The equation of state of the spinless t–V model on the two-leg ladder with flux π

Spinless fermions move on an infinite one-dimensional lattice with sites A and B in each cell. Each cell's bonds, with the far end's cell offset in brackets, are of two types:
  α: A–A(1), with t = 1; B–B(1), with t = −1
  β (rungs): A–B, with t = 1
Each site has three bonds.

  H = Σ_bonds [−t T_ij + V n_i n_j],

with T_ij = c†_i c_j + h.c. and n_i = c†_i c_i. Here V = 6. Let e(n) be the ground-state energy per site at n fermions per site. What do bounds on it prove about the chemical potential, the charge gap at n = 1/2 and phase separation?

Bounds are rounded outwards (lower ones down, upper ones up), and the lines' intercepts down. Percentages come from the printed numbers.

Lower bounds come from Anderson's argument. In a symmetry-averaged state equivalent terms have equal means, so one cell of H − μ Σ n_i has the same mean as any cluster operator h with the same total coefficient for each type of term. That mean is at least the lowest level of h over all particle numbers. All sites are equivalent. Symmetries may change signs of c, so within a type a hopping on a bond of opposite t counts with a minus sign. The coefficients are optimized on the sites A0 B0 A1 B1 A2 B2, and then on A0 B0 A1 B1 A2 B2 A3 B3 A4 B4 A5 B5 A6, in 3 s a point. Sites are named by position, so B1 is site B of cell 1. Upper bounds are from matrix-product states of bond dimension up to 56. The gap between the two is given relative to the energy that the upper bound gains over uncorrelated sites, filled at random.

At n = 1/2, with sites numbered from 1 as listed, the coefficients on six sites, at μ = 9, round to
  h = −(T_13 + T_35)/2 + (T_24 + T_46)/2 − 0.31(T_12 + T_56)/2 − 0.69 T_34 + 6(n_1 n_3 + n_3 n_5)/2 + 6(n_2 n_4 + n_4 n_6)/2 − 4.7(n_1 n_2 + n_5 n_6)/2 + 10.7 n_3 n_4 − 0.65(n_1 + n_5)/2 − 0.65(n_2 + n_6)/2 − 8.35 n_3 − 8.35 n_4.
With 0, 1, 2, … fermions the lowest levels are about 0.00, −9.10, −9.310, −9.311, −9.310, −9.10, 0.00. The proved minimum gives e ≥ [−9.3110 + 9]/2 = −0.1555.

The table's other lower bounds, including all those on 13 sites, come from separate certificates that are not shown. Unless stated otherwise, what follows uses the better lower bound in each row. Each certificate holds at every density, as a line of slope μ below e(n).
n | lower bound, 6 sites | lower bound, 13 sites | upper bound | uncorrelated sites | gap | the better bound's line
1/6 | −0.3727 | −0.3346 | −0.3236 | 0.2500 | 1.9% | −0.0973 − 1.424n
1/4 | −0.4502 | −0.4171 | −0.4020 | 0.5625 | 1.6% | −0.3059 − 0.445n
1/3 | −0.5144 | −0.4100 | −0.3900 | 1.0000 | 1.4% | −0.654 + 0.732n
3/8 | −0.4613 | −0.3667 | −0.3487 | 1.2656 | 1.1% | −0.8302 + 1.236n
1/2 | −0.1555 | −0.1265 | −0.1257 | 2.2500 | 0.034% | −4.626 + 8.999n
2/3 | 2.4856 | 2.5900 | 2.6100 | 4.0000 | 1.4% | −8.9227 + 17.269n
3/4 | 4.0498 | 4.0829 | 4.0980 | 5.0625 | 1.6% | −9.7509 + 18.445n
5/6 | 5.6273 | 5.6654 | 5.6764 | 6.2500 | 1.9% | −10.5213 + 19.424n
7/8 | 6.4704 | 6.4853 | 6.4919 | 6.8906 | 1.7% | −10.8502 + 19.812n
Exactly, e(0) = 0 and e(1) = 9.

Since e is convex, its slopes on either side of n lie between those of any chords to a lower and a higher density. The best chords give:
  n = 1/6: μ ≥ (−0.3346 − 0)/(1/6) ≥ −2.01 and μ ≤ (−0.4020 + 0.3346)/(1/12) ≤ −0.80
  n = 1/4: μ ≥ (−0.4171 + 0.3236)/(1/12) ≥ −1.13 and μ ≤ (−0.3900 + 0.4171)/(1/12) ≤ 0.33
  n = 1/3: μ ≥ (−0.4100 + 0.4020)/(1/12) ≥ −0.10 and μ ≤ (−0.3487 + 0.4100)/(1/24) ≤ 1.48
  n = 3/8: μ ≥ (−0.3667 + 0.3900)/(1/24) ≥ 0.55 and μ ≤ (−0.1257 + 0.3667)/0.125 ≤ 1.93
  n = 1/2: μ ≥ (−0.1265 + 0.3487)/0.125 ≥ 1.77 and μ ≤ (2.6100 + 0.1265)/(1/6) ≤ 16.42
  n = 2/3: μ ≥ (2.5900 + 0.1257)/(1/6) ≥ 16.29 and μ ≤ (4.0980 − 2.5900)/(1/12) ≤ 18.10
  n = 3/4: μ ≥ (4.0829 − 2.6100)/(1/12) ≥ 17.67 and μ ≤ (5.6764 − 4.0829)/(1/12) ≤ 19.13
  n = 5/6: μ ≥ (5.6654 − 4.0980)/(1/12) ≥ 18.80 and μ ≤ (6.4919 − 5.6654)/(1/24) ≤ 19.84
  n = 7/8: μ ≥ (6.4853 − 5.6764)/(1/24) ≥ 19.41 and μ ≤ (9 − 6.4853)/0.125 ≤ 20.12
The charge gap at n = 1/2, the jump of the slope, is at most 16.42 − 1.77 = 14.65. Chords cannot show that it is positive.

If two densities coexist, e is linear between them. That rules out these pairs, and any that enclose them:
  0 and 1/4: mixed with weights 1/3 and 2/3, they have energy at least −0.2781, but e(1/6) ≤ −0.3236;
  1/6 and 1/3: mixed with weights 1/2 and 1/2, they have energy at least −0.3723, but e(1/4) ≤ −0.4020;
  1/4 and 3/8: mixed with weights 1/3 and 2/3, they have energy at least −0.3835, but e(1/3) ≤ −0.3900;
  1/3 and 1/2: mixed with weights 3/4 and 1/4, they have energy at least −0.3392, but e(3/8) ≤ −0.3487;
  3/8 and 2/3: mixed with weights 4/7 and 3/7, they have energy at least 0.9004, but e(1/2) ≤ −0.1257;
  1/2 and 3/4: mixed with weights 1/3 and 2/3, they have energy at least 2.6797, but e(2/3) ≤ 2.6100;
  2/3 and 5/6: mixed with weights 1/2 and 1/2, they have energy at least 4.1277, but e(3/4) ≤ 4.0980;
  3/4 and 7/8: mixed with weights 1/3 and 2/3, they have energy at least 5.6845, but e(5/6) ≤ 5.6764;
  5/6 and 1: mixed with weights 3/4 and 1/4, they have energy at least 6.4990, but e(7/8) ≤ 6.4919.

At a given μ the density minimizes e − μn. A line a + sn and a trial value Φ of e − μn then require a + (s − μ)n ≤ Φ.
  At μ = 3 the state with n = 1/2 reaches −1.6257, so n ≥ (−1.6257 + 0.8302)/(1.236 − 3) ≥ 0.45 and n ≤ (−1.6257 + 4.6260)/(8.999 − 3) ≤ 0.51.
  At μ = 7 the state with n = 1/2 reaches −3.6257, so n ≥ (−3.6257 + 0.8302)/(1.236 − 7) ≥ 0.48 and n ≤ (−3.6257 + 4.6260)/(8.999 − 7) ≤ 0.51.
  At μ = 11.5 the state with n = 1/2 reaches −5.8757, so n ≥ (−5.8757 + 4.6260)/(8.999 − 11.5) ≥ 0.49 and n ≤ (−5.8757 + 8.9227)/(17.269 − 11.5) ≤ 0.53.
  At μ = 15.5 the state with n = 1/2 reaches −7.8757, so n ≥ (−7.8757 + 4.6260)/(8.999 − 15.5) ≥ 0.49 and n ≤ (−7.8757 + 8.9227)/(17.269 − 15.5) ≤ 0.60.